Matching powers in a factorization for a Morse-like well

(a) A particle on the line has H = −d²/dx² + V with V = (1/4)e^(−4x) − (1/2)e^(−3x) − (15/4)e^(−2x) + (7/2)e^(−x) (ħ²/2m = 1). E₀ is its lowest energy. Choose the factorization so as to cancel as much of V as possible. Does it give E₀ exactly?
(b) As in (a), with V = e^(−4x) − e^(−3x) − (31/4)e^(−2x) + (7/2)e^(−x).
(c) As in (a), with V = (9/4)e^(−4x) − (3/2)e^(−3x) − (47/4)e^(−2x) + (7/2)e^(−x).

Bounds are rounded outwards (lower ones down, upper ones up). Percentages come from the rounded numbers as printed.

(a) Put y = e^(−x) > 0, so that y′ = −y and V = y⁴/4 − y³/2 − 15y²/4 + 7y/2.

For real W(x), integrating ‖ψ′ + Wψ‖² by parts gives H = A†A + U, with A = d/dx + W and U = V + W′ − W². As A†A ≥ 0, E₀ ≥ inf U, and a number lies under U if the difference can be written with no negative term. Take W = ay² + by + k, and cancel the coefficients in U of
  y⁴: 1/4 − a² = 0, take a = −1/2
  y³: −2ab − 1/2 = b − 1/2 = 0, so b = 1/2
  y²: −2ak − b² − 2a − 15/4 = k − 3 = 0, so k = 3

With W = −y²/2 + y/2 + 3,
  W′ = y² − y/2 and W² = y⁴/4 − y³/2 − 11y²/4 + 3y + 9
  U = −9
is constant. A annihilates χ = exp(−∫W), and W runs from −∞ to 3, so χ decays at both ends. So E₀ = −9 exactly.

For comparison: take ψ = φ = y⁹ e^(−3y), so that ψ′/φ = 3y − 9. Averaging over the normalized φ², ⟨yⁿ⁺¹⟩/⟨yⁿ⟩ = (n + 18)/6, so ⟨y⟩ = 3, ⟨y²⟩ = 19/2, ⟨y³⟩ = 95/3 and ⟨y⁴⟩ = 665/6. Then
  kinetic = ⟨9y² − 54y + 81⟩ = 171/2 − 162 + 81 = 9/2
  potential = ⟨y⁴/4 − y³/2 − 15y²/4 + 7y/2⟩ = 665/24 − 95/6 − 285/8 + 21/2 = −53/4
and E₀ ≤ 9/2 − 53/4 = −35/4 = −8.75. That is too high by 2.9% of the zero-point energy (8.69).

(b) Put y = e^(−x) > 0, so that y′ = −y and V = y⁴ − y³ − 31y²/4 + 7y/2.

Take W = ay² + by + k, and cancel the coefficients in U of
  y⁴: 1 − a² = 0, take a = −1
  y³: −2ab − 1 = 2b − 1 = 0, so b = 1/2
  y²: −2ak − b² − 2a − 31/4 = 2k − 6 = 0, so k = 3

With W = −y² + y/2 + 3,
  W′ = 2y² − y/2 and W² = y⁴ − y³ − 23y²/4 + 3y + 9
  U = −9
is constant. A annihilates χ = exp(−∫W), and W runs from −∞ to 3, so χ decays at both ends. So E₀ = −9 exactly.

For comparison: take ψ = φ = y⁸ e^(−4y), so that ψ′/φ = 4y − 8. Averaging over the normalized φ², ⟨yⁿ⁺¹⟩/⟨yⁿ⟩ = (n + 16)/8, so ⟨y⟩ = 2, ⟨y²⟩ = 17/4, ⟨y³⟩ = 153/16 and ⟨y⁴⟩ = 2907/128. Then
  kinetic = ⟨16y² − 64y + 64⟩ = 68 − 128 + 64 = 4
  potential = ⟨y⁴ − y³ − 31y²/4 + 7y/2⟩ = 2907/128 − 153/16 − 527/16 + 7 = −1637/128
and E₀ ≤ 4 − 1637/128 = −1125/128 < −8.789. That is too high by 2.6% of the zero-point energy (8.14).

(c) Put y = e^(−x) > 0, so that y′ = −y and V = 9y⁴/4 − 3y³/2 − 47y²/4 + 7y/2.

Take W = ay² + by + k, and cancel the coefficients in U of
  y⁴: 9/4 − a² = 0, take a = −3/2
  y³: −2ab − 3/2 = 3b − 3/2 = 0, so b = 1/2
  y²: −2ak − b² − 2a − 47/4 = 3k − 9 = 0, so k = 3

With W = −3y²/2 + y/2 + 3,
  W′ = 3y² − y/2 and W² = 9y⁴/4 − 3y³/2 − 35y²/4 + 3y + 9
  U = −9
is constant. A annihilates χ = exp(−∫W), and W runs from −∞ to 3, so χ decays at both ends. So E₀ = −9 exactly.

For comparison: take ψ = φ = y^(15/2) e^(−5y), so that ψ′/φ = 5y − 15/2. Averaging over the normalized φ², ⟨yⁿ⁺¹⟩/⟨yⁿ⟩ = (n + 15)/10, so ⟨y⟩ = 3/2, ⟨y²⟩ = 12/5, ⟨y³⟩ = 102/25 and ⟨y⁴⟩ = 918/125. Then
  kinetic = ⟨25y² − 75y + 225/4⟩ = 60 − 225/2 + 225/4 = 15/4
  potential = ⟨9y⁴/4 − 3y³/2 − 47y²/4 + 7y/2⟩ = 4131/250 − 153/25 − 141/5 + 21/4 = −6273/500
and E₀ ≤ 15/4 − 6273/500 = −2199/250 = −8.796. That is too high by 2.6% of the zero-point energy (7.91).